When do the charges 3 and −5 bind the state (0,2,0)?

An electron in ℝ³ has H = −½Δ − 3/r_A + 5/r_B in atomic units, with A and B fixed R apart. In ξ = (r_A+r_B)/R and η = (r_B−r_A)/R, that state has axial angular momentum m = 0, no node in ξ and 2 nodes in η. We enclose the critical distance R* beyond which its energy E is negative.

Bounds are rounded outwards (lower ones down, upper ones up). Gaps and percentages come from the printed bounds, and the last table's shares are rounded down.

Far apart it is A's n = 3 parabolic state with n₁ = 0 and n₂ = 2, and E ≈ −1/2 + 5/R + 15/R², whose first two terms cancel at R = 10. By scaling, a level once bound stays so as R grows. At zero energy, 2r_Ar_B·H splits into X = −∂(ξ²−1)∂ + 2Rξ and Y = −∂(1−η²)∂ − 8Rη. The state is bound exactly when X's lowest eigenvalue α and Y's third β have α + β < 0.
Put κ² = 4R and x = κ(ξ−1). Expand in Laguerre functions, f = e^(−x/2) Σ cₖLₖ(x). X is the diagonal κ(2k+1) + κ²/2 + ¼, plus D†D with D = x d/dx + ½. D†D is a sum of squares, Σ ¼[k·cₖ₋₁ − (k+1)cₖ₊₁]². On series Σ (2l+1)uₗPₗ(η) of Legendre polynomials, Y has the form Σ [(2l+1)(l²+l−8R)uₗ² + 8R(l+1)(uₗ−uₗ₊₁)²]. Dropping squares lowers every eigenvalue, setting coefficients to zero raises it, and the negative pivots of Gaussian elimination count a form's negative eigenvalues. Forms are shown rounded, but their pivots come from the exact ones.

Take κ = 7, so R = 12.25, and drop the squares that reach k ≥ 3 or l ≥ 12. X − 31.8 leaves a tail ≥ 41.9 and
−0.05c₀² + 13.95c₁² + 27.95c₂² + 0.25c₁² + 0.25(c₀ − 2c₂)²,
with the pivots 0.200 (c₀), 14.2 (c₁), 27.7 (c₂), so α ≥ 31.8. Y + 31.8 leaves a tail ≥ 89.8 and this matrix:
l | diagonal | to l+1 | pivot
0 | 31.8 | −98 | 31.8
1 | 101.4 | −196 | −201
2 | 189 | −294 | 380
3 | 306.6 | −392 | 79.4
4 | 466.2 | −490 | −1468
5 | 679.8 | −588 | 843
6 | 959.4 | −686 | 549
7 | 1317 | −784 | 460
8 | 1765 | −882 | 430
9 | 2314 | −980 | 504
10 | 2978 | −1078 | 1072
11 | 2591 | – | 1508
With 2 negative pivots, β ≥ −31.8, so R* ≥ 12.25.

Take κ = 7.1, so R = 12.6025, and zero the coefficients with k ≥ 3 or l ≥ 12. X − 33 leaves the form
−0.445c₀² + 13.76c₁² + 27.96c₂² + 0.25c₁² + 0.25(c₀ − 2c₂)² + 0.25(2c₁)² + 0.25(3c₂)²,
with the pivots −0.195 (c₀), 15.0 (c₁), 32.5 (c₂), so α < 33. Y + 33 leaves this matrix:
l | diagonal | to l+1 | pivot
0 | 33 | −100.8 | 33.0
1 | 105 | −201.6 | −203
2 | 195 | −302.5 | 395
3 | 315 | −403.3 | 83.6
4 | 477 | −504.1 | −1469
5 | 693 | −604.9 | 866
6 | 975 | −705.7 | 552
7 | 1335 | −806.6 | 433
8 | 1785 | −907.4 | 284
9 | 2337 | −1008 | −563
10 | 3003 | −1109 | 4810
11 | 3795 | – | 3539
With 3 negative pivots, β < −33, so R* < 12.6025.

With R tuned, longer cuts close in on R*:
Laguerre terms | Legendre terms | R* ≥ | R* < | gap/R* | time
2 | 4 | 4.04 | none | – | 7 ms
2 | 6 | 7.98 | none | – | 10 ms
2 | 8 | 10.5 | 14.5 | 32% | 10 ms
2 | 10 | 12.01 | 12.45 | 3.6% | 10 ms
3 | 12 | 12.3541 | 12.3602 | 0.049% | 10 ms
3 | 14 | 12.35881 | 12.35907 | 0.0021% | 20 ms
4 | 14 | 12.35881 | 12.35907 | 0.0021% | 20 ms
6 | 14 | 12.359021 | 12.359048 | 0.00022% | 30 ms
6 | 16 | 12.3590424 | 12.3590438 | 1.1×10⁻⁵% | 20 ms
The estimate 10 was 19% too small.

Past 12.4, separation at E < 0 encloses the energy:
R | E | share of −1/2, at least | large-R series
14 | [−0.0647, −0.0646] | 12% | −0.0663
16 | [−0.126, −0.125] | 25% | −0.129
20 | [−0.210, −0.209] | 41% | −0.213
25 | [−0.275, −0.274] | 54% | −0.276
37 | [−0.354, −0.353] | 70% | −0.354
62 | [−0.416, −0.415] | 83% | −0.415